Bose–Bose mixture on the three-leg ladder at filling 3/4 + 1/4

Each site of the infinite three-leg ladder (A sites on the middle leg, B sites on the outer two) holds any number of bosons a and b, with n = n_a + n_b. An A site (1/3 of all) has 2 middle bonds and 2 rung bonds, and a B site has 2 outer bonds and 1 rung bond.
H = −Σ_middle K_ij − ¼ Σ_outer K_ij − Σ_rung K_ij + Σ u_i, with K_ij = a_i†a_j + b_i†b_j + h.c. and u = (5/2)n_a(n_a − 1) + (5/2)n_b(n_b − 1) − (5/2)n_a n_b.
Bound e, the lowest energy per site at mean density ⟨n_a⟩ = 3/4 and ⟨n_b⟩ = 1/4.

Bounds and percentage ranges are rounded outwards (lower ends down, upper ends up), and the tail's coefficients down. Gaps and other percentages come from the printed numbers.

Anderson's bound writes H as a sum of overlapping cluster Hamiltonians h, each at least its lowest level. A chemical potential handles the density: replacing u by v = u + 0.61n_a + 5.13n_b shifts e by 1.74. Each h conserves N = Σ n, so small N can be diagonalized (levels at or near the minimum are rounded down, to certified floors). For the tail of large N, h is bounded by a sum of one-site floors, since ±K_ij ≤ n_i + n_j, and minimizing over the composition gives u ≥ (5/8)n² − (5/2)n. Of the coefficients of n_a and n_b, the lower is used for n.
A middle bond has h = −K₁₂ + ¼(v₁ + v₂). On |ab, a⟩, |a², b⟩, |a²b, 0⟩ (symmetrized) it is [−0.0375, −√2, −√2; −√2, 2.8375, −1; −√2, −1, 1.5875]. For N = 0…8 the lowest levels, with their (N_a, N_b), are 0, −0.848 (1, 0), −1.165 (2, 0), −1.537 (2, 1), −1.572 (3, 1), −1.7071 (3, 2), −1.451 (4, 2), −1.299 (4, 3), −0.746 (5, 3), and none is below −0.301 from there to N = 17. For whole n the floor is 0.15625n² − 1.4725n ≥ n − 9.78 on each end, so h ≥ N − 19.56, which is at least −1.56 from N = 18 on.
An outer bond has h = −¼K₁₂ + (1/6)(v₁ + v₂). On |a, a⟩, |a², 0⟩ (symmetrized) it is [61/300, −1/2; −1/2, 311/300]. For N = 0…4 the lowest levels, with their (N_a, N_b), are 0, −0.1484 (1, 0), −0.031 (2, 0), 0.136 (2, 1), 0.497 (3, 1), and none is below 0.759 from there to N = 10. For whole n the floor is (5/48)n² − 0.565n ≥ 0.6n − 3.24 on each end, so h ≥ 0.6N − 6.48, which is at least 0.12 from N = 11 on.
A rung bond, from A to B, has h = −K₁₂ + ¼v₁ + (2/3)v₂. For N = 0…6 the lowest levels, with their (N_a, N_b), are 0, −0.7285 (1, 0), −0.727 (2, 0), −0.7288 (2, 1), −0.28 (3, 1), 0.093 (3, 2), 0.988 (4, 2), and none is below 1.737 from there to N = 14. For whole n the floor is 0.15625n² − 1.4725n ≥ 2n − 19.292 on A and (5/12)n² − 2.26n ≥ 2n − 653/60 on B, so h ≥ 2N − 30.176, which is at least −0.176 from N = 15 on.
So e ≥ −1.74 + 1/3 × (−1.7071) + 2/3 × (−0.1484) + 2/3 × (−0.7288) ≥ −2.894.

Trial states bound e from above. The best Gutzwiller product of one-site states that was found has probabilities P(0), P(1), … ≈ 0.434, 0.453, 0.100, 0.012, 0.001, <0.001, … with |⟨a⟩| = 0.68 and |⟨b⟩| = 0.32 on B, and 0.140, 0.348, 0.319, 0.151, 0.037, 0.005, <0.001, … with |⟨a⟩| = 0.97 and |⟨b⟩| = 0.68 on A. From its unrounded amplitudes, on-site energy 0.0673 and hopping −2.302 give e ≤ −2.234. Products of clusters of 2 sites, holding 1/4 of the outer bonds and 1/2 of the rung bonds, give −2.257. Matrix-product states of bond dimension 2, 4 and 8 give −2.306, −2.331 and −2.340.

In the table, a cluster's bonds first have equal weights within a class, each with its share of its ends. Then each u, n_a, n_b and bond gets its own weight. The chemical potential is optimized for every entry. Sectors up to the listed N are certified one by one, on symmetric states, which hold the lowest level by Perron–Frobenius. Gaps from the reweighted bounds to −2.340 are relative to T = 2.34, the size of the hopping energy in the matrix-product state.
clusters | sites | N ≤ | states in the largest sector | e ≥ (equal) | e ≥ (reweighted) | gap | seconds
bonds | 2, 2, 2 | 18 | 100 | −2.894 | −2.775 | 19% | 6

Once averaged over the lattice's symmetries, a state has the same ⟨n⟩, ⟨u⟩ and ⟨K⟩ throughout each class, and reweighting exploits that. The optimum of the equally weighted bonds has these uncertified averages:
part | averages | its best share of the class's u or K
α: 2 A sites of degree 1 | ⟨n⟩ = 2.50, ⟨u⟩ = 0.06 | 0.81
1 middle bond α–α | ⟨K⟩ = 4.76 | 1.00
β: 2 B sites of degree 1 | ⟨n⟩ = 0.50, ⟨u⟩ = 0.00 | 0.15
1 outer bond β–β | ⟨K⟩ = 1.00 | 1.00
γ: 1 A site of degree 1 | ⟨n⟩ = 1.12, ⟨u⟩ = −0.37 | 0.19
δ: 1 B site of degree 1 | ⟨n⟩ = 0.64, ⟨u⟩ = −0.07 | 0.85
1 rung bond γ–δ | ⟨K⟩ = 1.59 | 1.00
After reweighting, ⟨u⟩ = −0.63 on A sites, ⟨K⟩ = 2.80 on middle bonds, ⟨u⟩ = −0.13 on B sites, ⟨K⟩ = 1.45 on outer bonds and ⟨K⟩ = 1.95 on rung bonds. Leaving the weights of n or of u unoptimized gives −2.874 or −2.800. With all weights free, also making equivalent sites agree on every P(n) up to n = 4 gives −2.742. Thus −2.742 ≤ e ≤ −2.340, and the Gutzwiller bound is too high by 4.5% to 22% of T.

With the hopping scaled by s, using reweighted bonds:
s | e ≥ | Gutzwiller e ≤
1/4 | −1.026 | −0.832
1/2 | −1.572 | −1.196
3/4 | −2.163 | −1.682
5/4 | −3.400 | −2.826
3/2 | −4.036 (limited by the tail) | −3.444
2 | −5.349 (limited by the tail) | −4.725
As e is concave in s, the true hopping energy at s = 1 is at least (−5.349 + 2.34)/1 = −3.009 and at most (−2.34 + 1.026)/0.75 = −1.752.